Ground-state bootstrap of coupled anharmonic modes

On the whole of ℝ², with ħ = 1, H = ½(p_x² + p_y²) + V and
  V = x² + 0.1x⁴ + y² + 0.1y⁴ + 0.5x²y² − 0.5xy².
Bound the ground energy E₀ on both sides.

Bounds, including derived ones, are rounded outwards (lower ones down, upper ones up). Widths and growth factors come from the printed numbers, and keep two significant digits.

The ground state is invariant under y → −y. The partial derivatives of V are
  V_x = 0.4x³ + xy² − 0.5y² + 2x
  V_y = x²y + 0.4y³ − xy + 2y
Stationarity, ⟨[H, O]⟩ = 0, gives
  O = xp_x: ⟨p_x²⟩ = 0.4⟨x⁴⟩ + ⟨x²y²⟩ − 0.5⟨xy²⟩ + 2⟨x²⟩
  O = yp_y: ⟨p_y²⟩ = ⟨x²y²⟩ + 0.4⟨y⁴⟩ − ⟨xy²⟩ + 2⟨y²⟩
  O = p_x: 0.4⟨x³⟩ + ⟨xy²⟩ − 0.5⟨y²⟩ + 2⟨x⟩ = 0
So E₀ = ⟨ε⟩, with ε = 0.3x⁴ + 1.5x²y² + 0.3y⁴ − 1.25xy² + 2x² + 2y².

Every state has ⟨O†O⟩ ≥ 0, and the ground state also has ⟨O†[H, O]⟩ ≥ 0, as O cannot lower its energy. For O = ∂_x + W, with a polynomial W, these are ⟨P⟩ ≥ 0 and ⟨N⟩ ≥ 0, where
  P = xV_x + W² − W_x, N = ½V_xx − 2WV_x + 0.5|∇W|², and likewise in the other variables.

From below:
  O = ∂_x − 0.1 + 1.5x: P₁ = 0.4x⁴ + x²y² − 0.5xy² + 4.25x² − 0.3x − 1.49
  O = ∂_y + 1.5y − 0.3xy: P₂ = 1.09x²y² + 0.4y⁴ − 1.9xy² + 4.25y² + 0.3x − 1.5
  ε − 0.5P₁ − 0.5P₂ = 0.1x⁴ + 0.455x²y² + 0.1y⁴ − 0.05xy² − 0.125x² − 0.125y² + 1.495
This equals 1.45 + Σ vᵀGv, where the positive pivots of G's Gaussian elimination show that it is a sum of squares:
  v = (y², x², 1), G = [0.1, 0.0975, −0.0641; 0.0975, 0.1, −0.0625; −0.0641, −0.0625, 0.045], pivots ≈ 0.10, 0.0049, 0.0039
  v = (xy, y), G = [0.26, −0.025; −0.025, 0.0032], pivots ≈ 0.26, 8.0×10⁻⁴
Hence E₀ ≥ 1.45.

From above:
  O = ∂_x + 1.7x: N₃ = −1.36x⁴ − 3.4x²y² + 1.7xy² − 6.2x² + 0.5y² + 2.445
  O = ∂_y + 1.7y: N₄ = −3.4x²y² − 1.36y⁴ + 3.4xy² + 0.5x² − 6.2y² − 0.5x + 2.445
  −ε − 0.32N₃ − 0.32N₄ − 0.07V_x = 0.1352x⁴ + 0.676x²y² + 0.1352y⁴ − 0.028x³ − 0.452xy² − 0.176x² − 0.141y² + 0.02x − 1.5648
This equals −1.673 + Σ vᵀGv:
  v = (y², x², x, 1), G = [0.1352, 0.108, −0.026, −0.114; 0.108, 0.1352, −0.014, −0.1; −0.026, −0.014, 0.024, 0.01; −0.114, −0.1, 0.01, 0.1082], pivots ≈ 0.14, 0.049, 0.018, 0.0041
  v = (xy, y), G = [0.46, −0.2; −0.2, 0.087], pivots ≈ 0.46, 4.3×10⁻⁵
Hence E₀ ≤ 1.673.

Give weight 1 to x and y and weight 2 to each momentum. Both conditions, for all O up to a total weight, and stationarity, for products of two such O, form a semidefinite program in the moments. Its least and greatest ⟨H⟩ bound E₀, and its duals are checked exactly. The width between the bounds is relative to the zero-point energy, E₀ − min V ≈ 1.52.

constraints | free moments | lower | upper | width | seconds
⟨V⟩ with position moments only | 8 | −0.0001 | none | — | 0.01
weight 2, without ⟨O†[H, O]⟩ ≥ 0 | 7 | 1.455 | none | — | 0.02
weight 2 (8 operators) | 10 | 1.455 | 1.63 | 0.12 | 0.03
weight 3 (16 operators) | 20 | 1.52353 | 1.5263 | 0.0018 | 0.05
weight 4 (30 operators) | 30 | 1.52379324 | 1.5238033 | 6.6×10⁻⁶ | 0.1
weight 5 (50 operators) | 48 | 1.52379358 | 1.52379359 | 6.6×10⁻⁹ | 0.5

Trial states give E₀ ≤ 1.5270 (Hartree product) and E₀ ≤ 1.52379359 (44 oscillator states a variable). The bootstrap's upper bound passes the first at weight 3.

With constraints left out at weight 3, each bound's distance from the opposite end of the best interval, [1.52379358, 1.52379359], grows by the factor in brackets:

restriction | lower | upper
momenta appear in no product | 1.5223 (×5.7) | 1.617 (×37)
no O above weight 2 mixes variables | 1.496 (×110) | 1.564 (×16)
⟨O†[H, O]⟩ ≥ 0 only to weight 2, stationarity kept | 1.455 (×260) | 1.63 (×42)
no O of weight 3 acts on x | 1.476 (×180) | 1.591 (×27)
no O of weight 3 acts on y | 1.475 (×190) | 1.597 (×29)

The same constraints bound other means. The further columns are uncertified.

mean of | certified at weight 3 | a loose optimum at weight 2, without ⟨O†[H, O]⟩ ≥ 0 | Hartree product state
x | [0.0540, 0.0555] | 0.061 | 0.058
x² | [0.3093, 0.3110] | 0.34 | 0.31
y² | [0.3105, 0.3124] | 0.34 | 0.31
x²y² | [0.0929, 0.0977] | 0.0013 | 0.096
x⁴ | [0.2827, 0.2918] | 0.23 | 0.28
p_x² | [0.8150, 0.8176] | 0.75 | 0.82

The covariance of x² and y² is in [−0.0043, 0.0017], which leaves its sign open. O = y + 0.1xy − 0.04x²y − 0.02y³ has zero mean, ⟨O[H, O]⟩ ≤ 0.4784 and ⟨O²⟩ ≥ 0.2974, so E₁ − E₀ ≤ 1.609 (diagonalization gives 1.598). The variance of x is at least 0.306, so the dipole sum rule makes its polarizability at least 4 × 0.306² ≥ 0.374.